Free energy of the spin-½ Heisenberg antiferromagnet on the hyperhoneycomb lattice with two types of bond at T = 3

The infinite hyperhoneycomb lattice has sites A, B, C and D in each cell (x,y,z). With a bare letter meaning cell 0, the bonds of type 1 are the translates of A–B, A–B(0,−1,0), C–D and C–D(−1,0,0); those of type 2 are the translates of A–D(0,0,−1) and B–C. Each site has Pauli matrices σ = (X, Y, Z), and H is the sum of σᵢ·σⱼ over bonds of type 1 and (1/2) σᵢ·σⱼ over bonds of type 2. Bound f = −T ln tr e^(−H/T) per site.

Bounds are rounded outwards (lower ones down, upper ones up). Gaps and their scale Δ come from the printed numbers, and Δ is rounded up.

Cover the lattice with copies of a tile of N sites. The product of their Gibbs states gives Nf ≤ −T ln tr e^(−H_tile/T) + ⟨cut bonds⟩ (Gibbs–Bogoliubov). For a lower bound, put bonds related by H's symmetries in one class, and divide each coupling in the tile by the share of its class that the tiles keep. H is then the mean of that tiling's symmetric images, and as f is concave in H, Nf is at least the scaled tile's free energy.

The tile 1 = A, 2 = B, 3 = C, 4 = D has these levels.
total spin 0: (−5 − 2√13)/2, (−5 + 2√13)/2
total spin 1: (−1 − 2√5)/2, −3/2, (−1 + 2√5)/2
total spin 2: 5/2
The trace is e^(2.035184) + 3e^(0.912023) + 3e^(1/2) + e^(−0.36852) + 3e^(−0.578689) + 5e^(−5/6) ≈ 24.615, and the cut bonds average zero, so f ≤ −2.4025. Scaling 1–2, 2–3, 3–4 by 2 makes the trace e^(4.0704) + 3e^(1.824) + 3e^(1) + e^(−0.74) + 3e^(−1.16) + 5e^(−5/3) ≈ 87.69, so f ≥ −3.3554.

These are the bounds from the tiles found to keep the most squared coupling, with times that leave out that search.
N | bonds kept | f ≥ | f ≤ | time
4 | 3 of 6 | −3.3554 | −2.4025 | 0.02 s
8 | 7 of 12 | −2.9943 | −2.5085 | 0.04 s
12 | 11 of 18 | −3.0398 | −2.5459 | 3 s

Now order the sites by z, then y, then x, then letter. Give each a shield, a few earlier sites, and let h be its bonds to earlier sites. By strong subadditivity, f is at least the mean over sites of ⟨h⟩ − T[S(site and shield) − S(shield)]. Each term alone is at least −T ln λmax(R), where R is e^(−h/T) traced over the site.
A has the earlier neighbours B(0,−1,0), D(0,0,−1), and R has eigenvalues 2.121, 2.677 (×3). Its shield then grows by D(−1,0,0), D(0,1,−1), D(0,2,−1), D(0,3,−1).
B has the earlier neighbour A, and R = 2.434. Its shield then grows by D(−1,0,0), D(0,1,−1), D(0,2,−1), D(0,3,−1), B(1,−1,0).
C has the earlier neighbours B, D(−1,0,0), and R has eigenvalues 2.121, 2.677 (×3). Its shield then grows by B(1,−1,0), D(0,−1,0), D(1,1,−1), D(1,0,−1).
D has the earlier neighbour C, and R = 2.434. Its shield then grows by B(1,−1,0), D(0,−1,0), D(1,1,−1), D(1,0,−1), B(2,−1,0).
So −(3/4) ln(2.677 × 2.434 × 2.677 × 2.434) gives f ≥ −2.82. The Markov entropy decomposition instead minimizes that mean over density matrices that agree wherever their images under H's symmetries overlap, with shields grown to k sites. Its gap to the best tiling's f ≤ −2.5459 is given relative to Δ = 0.652, the most that the best lower bound lets f lie below −T ln 2.
k | unknown averages | f ≥ | gap/Δ | time
1 | 3 | −2.7949 | 38% | 0.1 s
2 | 6 | −2.7480 | 31% | 0.1 s
3 | 28 | −2.7348 | 29% | 0.3 s
4 | 96 | −2.7306 | 28% | 1 s
5 | 364 | −2.7305 | 28% | 3 s
6 | 1390 | −2.7305 | 28% | 26 s

These are some uncertified averages in the density matrices that attain those bounds, with a dash where none of them holds the sites.
average | k = 1 | k = 2 | k = 6
⟨XX⟩ on A, B | −0.410 | −0.413 | −0.406
⟨XX⟩ on A, D(0,0,−1) | −0.306 | −0.216 | −0.172
⟨ZZ⟩ on B(0,−1,0), D(0,0,−1) | 0.318 | 0.159 | 0.050
⟨ZZ⟩ on A, D(−1,0,0) | – | −0.311 | −0.017
⟨ZZ⟩ on D, B(1,−1,0) | – | 0 | 0.006
⟨ZZ⟩ on C, B(1,−1,0) | – | 0 | −0.002

For comparison, the high-temperature series −T ln 2 − (27/16)T⁻¹ − (17/16)T⁻² + (225/128)T⁻³ is no bound. It is set beside the bounds on f here.
T | k = 4 ≥ | tiles ≤ | series
12 | −8.466 | −8.429 | −8.465
6 | −4.467 | −4.389 | −4.462
3 | −2.731 | −2.545 | −2.695
3/2 | −2.332 | −1.868 | −2.116
3/4 | −2.543 | −1.698 | −0.492